Magnetization steps of spins 1/2 on a sawtooth ring of 11 triangles

All 22 sites have spin s = 1/2. H = Σ J Sᵢ·Sⱼ over 33 bonds:
J = 1 on the path 1–2–…–22, 1–3, 1–21, 1–22, 3–5, 5–7, 7–9, 9–11, 11–13, 13–15, 15–17, 17–19, 19–21
Bound the lowest energy E(S) of each total spin. With M the total Sᶻ, which M are provably the ground state's in H − hM?

Bounds on E(S) are rounded outwards (lower ones down, upper ones up), and the largest ε is rounded up. Gaps, steps and percentages come from the printed numbers.

The polarized state has E(11) = 33×0.25 = 8.25. A magnon Σ uᵢS⁻ᵢ lowers this by ε if εuᵢ = Σⱼ J sⱼ(uᵢ − uⱼ). Here Σⱼ J sⱼ is 2 on {1,3,5,7,9,11,13,15,17,19,21} and 1 on {2,4,6,8,10,12,14,16,18,20,22}. The largest ε is just under 2.9698 (2-fold). Magnons are bosons whose hard cores and SᶻSᶻ repulsion (J > 0) only raise the energy, so E(11 − k) ≥ 8.25 − 2.9698k, and ε is the saturation field.

For S = 6, split H − 3M into solvable pieces and their symmetry images, whose minima add up to a lower bound. S(A) sums the spins on the sites A. M′ is a piece's own M:
  0.5 S(1,2,3)² − 1.5M′ is least at spin 1/2: 0.5×0.75 − 1.5×(1/2) = −0.375 [11 images]
The pieces' fields total 2×1.5 = 3 on 1, 3, 5, 7, 9, 11, 13, 15, 17, 19, 21; 1.5 on 2, 4, 6, 8, 10, 12, 14, 16, 18, 20, 22. The field missing on single spins costs at most 11×1.5×(1/2) = 8.25. Subtract the squares' s(s+1) terms, 12.375. The sum is −11×0.375 − 8.25 − 12.375 = −24.75, so at M = S, E(S) ≥ −24.75 + 3S.

A moment bound minimizes ⟨H⟩ requiring only ⟨O†O⟩ ≥ 0 for spin polynomials O of a given degree (at degree 3, scalars and vectors on connected sites), and that S² acts as S(S+1) in the moments used. From degree 2 it also uses two facts about a sector's lowest state: ⟨[H, Sᵢ·Sⱼ×Sₖ]⟩ = 0, and ⟨[O, [H, O]]⟩ ≥ 0 for O = Σ c Sᵢ·Sⱼ. At S = 6 the sizes are 16 (<0.1 s), 1086 (7 s) and 1872 (11 s) moments. Certified bounds on E(S), with the pieces retuned for each S:
S | multiplets | magnons ≥ | pieces ≥ | degree 1 ≥ | degree 2 ≥ | degree 3 ≥ | trial ≤
10 | 21 | 5.280 | 5.250 | −6.236 | 5.236 | 5.280 | 5.281
9 | 209 | 2.310 | 2.250 | −8.151 | 2.224 | 2.329 | 2.383
8 | 1309 | −0.660 | −0.750 | −9.710 | −0.636 | −0.444 | −0.342
7 | 5775 | −3.630 | −3.750 | −10.912 | −3.111 | −2.891 | −2.771
6 | 19,019 | −6.599 | −6.750 | −11.756 | −5.067 | −4.924 | −4.775
5 | 48,279 | −9.569 | −8.250 | −12.243 | −6.466 | −6.239 | −6.072
4 | 95,931 | −12.539 | −8.250 | −12.376 | −7.351 | −6.995 | −6.808
3 | 149,226 | −15.509 | −8.250 | −12.376 | −7.873 | −7.520 | −7.329
2 | 177,650 | −18.479 | −8.250 | −12.376 | −8.132 | −7.890 | −7.714
1 | 149,226 | −21.448 | −8.250 | −12.376 | −8.226 | −8.133 | −8.015
0 | 58,786 | −24.418 | −8.250 | −12.376 | −8.251 | −8.251 | −8.249

Relative to the spectrum's width, about 8.25 + 8.249 = 16.499, the worst gaps to the trial energies are 98.0% for magnons (at S = 0), 13% for pieces (at S = 5), 70% for degree 1 (at S = 10), 3.3% for degree 2 (at S = 3) and 1.2% for degree 3 (at S = 3).

M = S is lowest wherever its trial energy − hS is below the lower bound − hS′ of every other spin S′. That proves these steps below saturation:
  M = 0 between h = 0 and −8.133 + 8.249 = 0.116
  M = 5 between h = −6.072 + 6.995 = 0.923 and −4.924 + 6.072 = 1.148
  M = 6 between h = −4.775 + 6.239 = 1.464 and −2.891 + 4.775 = 1.884
  M = 7 between h = −2.771 + 4.924 = 2.153 and −0.444 + 2.771 = 2.327
  M = 8 between h = −0.342 + 2.891 = 2.549 and 2.329 + 0.342 = 2.671
  M = 9 between h = 2.383 + 0.444 = 2.827 and 5.28 − 2.383 = 2.897
  M = 10 between h = 5.281 − 2.329 = 2.952 and 8.25 − 5.281 = 2.969
The widest of these, at 6/11 of the full M, spans 14% of the saturation field. The table leaves M = 1, 2, 3 and 4 undecided.